A particle in a polyiamond of 16 triangles

·· ·· ·· ▲A ·· ·· ··
▲B ▼C ▲D ▼E ▲F ▼G ▲H
▼I ▲J ▼K ▲L ▼M ▲N ··
·· ▼O ·· ▼P ·· ·· ··

These equilateral triangles of side 1 are joined along their common edges. Bound the lowest eigenvalue λ₁ of the continuum −∇² with hard walls. How much must be known about the higher levels?

Bounds are rounded outwards (lower ones down, upper ones up), and the tabulated levels μ are rounded down and Ritz values up. Gaps come from the printed bounds.

The area is 4√3, so Faber–Krahn gives λ₁ ≥ 2.622. Along the three lattice directions, chord lengths ℓ are at most (4, 3, 3) in D, E and F; (3, 3, 3) in K, L and M; (4, 3, 2) in C. Each chord costs at least π²/ℓ², |∇ψ|² is 2/3 of the three squared derivatives' sum, and no triangle, listed or not, has a smaller Σ1/ℓ² than the first, so λ₁ ≥ (2π²/3)(1/16 + 1/9 + 1/9) ≥ 1.873.

Crouzeix–Raviart functions are linear on each triangle and match only at edge midpoints. Their lowest level μ obeys μu = 16u − 4s, where s sums u over the other edges of an edge's two triangles. By Collatz–Wielandt, the largest s/u for any positive u on the 17 inner edges bounds μ from below:

edge | u | s | s/u ≤
AE | 50 | 87 + 80 = 167 | 3.340
BC | 26 | 21 + 63 = 84 | 3.231
BI | 21 | 26 + 42 = 68 | 3.239
CD | 63 | 26 + 87 + 97 = 210 | 3.334
DE | 87 | 50 + 63 + 97 + 80 = 290 | 3.334
DK | 97 | 63 + 87 + 81 + 93 = 324 | 3.341
EF | 80 | 50 + 87 + 52 + 78 = 267 | 3.338
FG | 52 | 80 + 78 + 16 = 174 | 3.347
FM | 78 | 80 + 52 + 81 + 48 = 261 | 3.347
GH | 16 | 52 | 3.250
IJ | 42 | 21 + 81 + 37 = 139 | 3.310
JK | 81 | 97 + 42 + 37 + 93 = 269 | 3.321
JO | 37 | 42 + 81 = 123 | 3.325
KL | 93 | 97 + 81 + 81 + 52 = 311 | 3.345
LM | 81 | 78 + 93 + 52 + 48 = 271 | 3.346
LP | 52 | 93 + 81 = 174 | 3.347
MN | 48 | 78 + 81 = 159 | 3.313

So μ ≥ 16 − 4×87/26 = 34/13, from FG, FM and LP. Liu's bound 1/λ₁ ≤ 1/μ + (0.1893h)² allows for what such functions miss on triangles of side h. With h = 1 it gives λ₁ ≥ 2.391. From above, take a continuous piecewise linear ψ with these values on the lattice with h = 1/2, where dots lie on the wall:

                 ·
               ·   ·
     ·   ·   ·   6   ·   ·   ·
   ·   8  13  15  13   6   1   ·
 ·   7  15  20  19  12   ·   ·   ·
   ·   9  14  16  13   5   ·
     ·   5   ·   6   ·   ·   ·
       ·   ·   ·   ·
         ·       ·

With Σψ² = 2667 and Σψψ′ = 6137 over neighbouring pairs, λ₁ ≤ 32(8001 − 6137)/(8001 + 6137) ≤ 4.219. On finer meshes, the same two methods give:

h | edges | μ | lower | upper | gap/upper | time
1/2 | 82 | 3.267 | 3.174 | 4.211 | 25% | 8 ms
1/4 | 356 | 3.4967 | 3.469 | 3.825 | 9.3% | 10 ms
1/8 | 1480 | 3.5837 | 3.576 | 3.706 | 3.5% | 40 ms
1/16 | 6032 | 3.617 | 3.615 | 3.665 | 1.4% | 0.3 s (also bounding λ₂ to λ₅)

The finest mesh also proves λ₂ ≥ ρ = 7.13. For a normalized trial state u of energy Λ < ρ and a field σ with div σ = −Λu, let η² = ∫|σ − ∇u|². Lehmann–Goerisch gives 1/λ₁ ≤ 1/Λ + ρη²/(Λ²(ρ − Λ)).

degree | triangles | η² | lower | upper Λ | gap/upper | time
2 | 64 | 0.087 | 3.52 | 3.702 | 4.9% | 10 ms
4 | 64 | 0.0213 | 3.609 | 3.65315 | 1.2% | 20 ms
2 | 164, graded | 0.014 | 3.624 | 3.653 | 0.79% | 20 ms
4 | 264, graded | 0.000103 | 3.63973 | 3.63995 | 0.0060% | 50 ms

Keep degree 4 without grading, whose lowest Ritz values are 3.654, 7.187, 10.68 and 12.74. With n states, ρ must bound level n + 1 and exceed the n-th of these.

n | source of ρ | ρ | λ₁ ≥ | gap/3.654
1 | two equal discs (Krahn–Szegő) | 5.24 | 3.584 | 1.9%
1 | h = 1/2 | 6.22 | 3.602 | 1.4%
1 | h = 1/4 | 6.86 | 3.608 | 1.3%
1 | h = 1/16 | 7.13 | 3.609 | 1.2%
2 | h = 1/16 | 10.5 | 3.620 | 0.93%
4 | h = 1/16 | 14.6 | 3.624 | 0.82%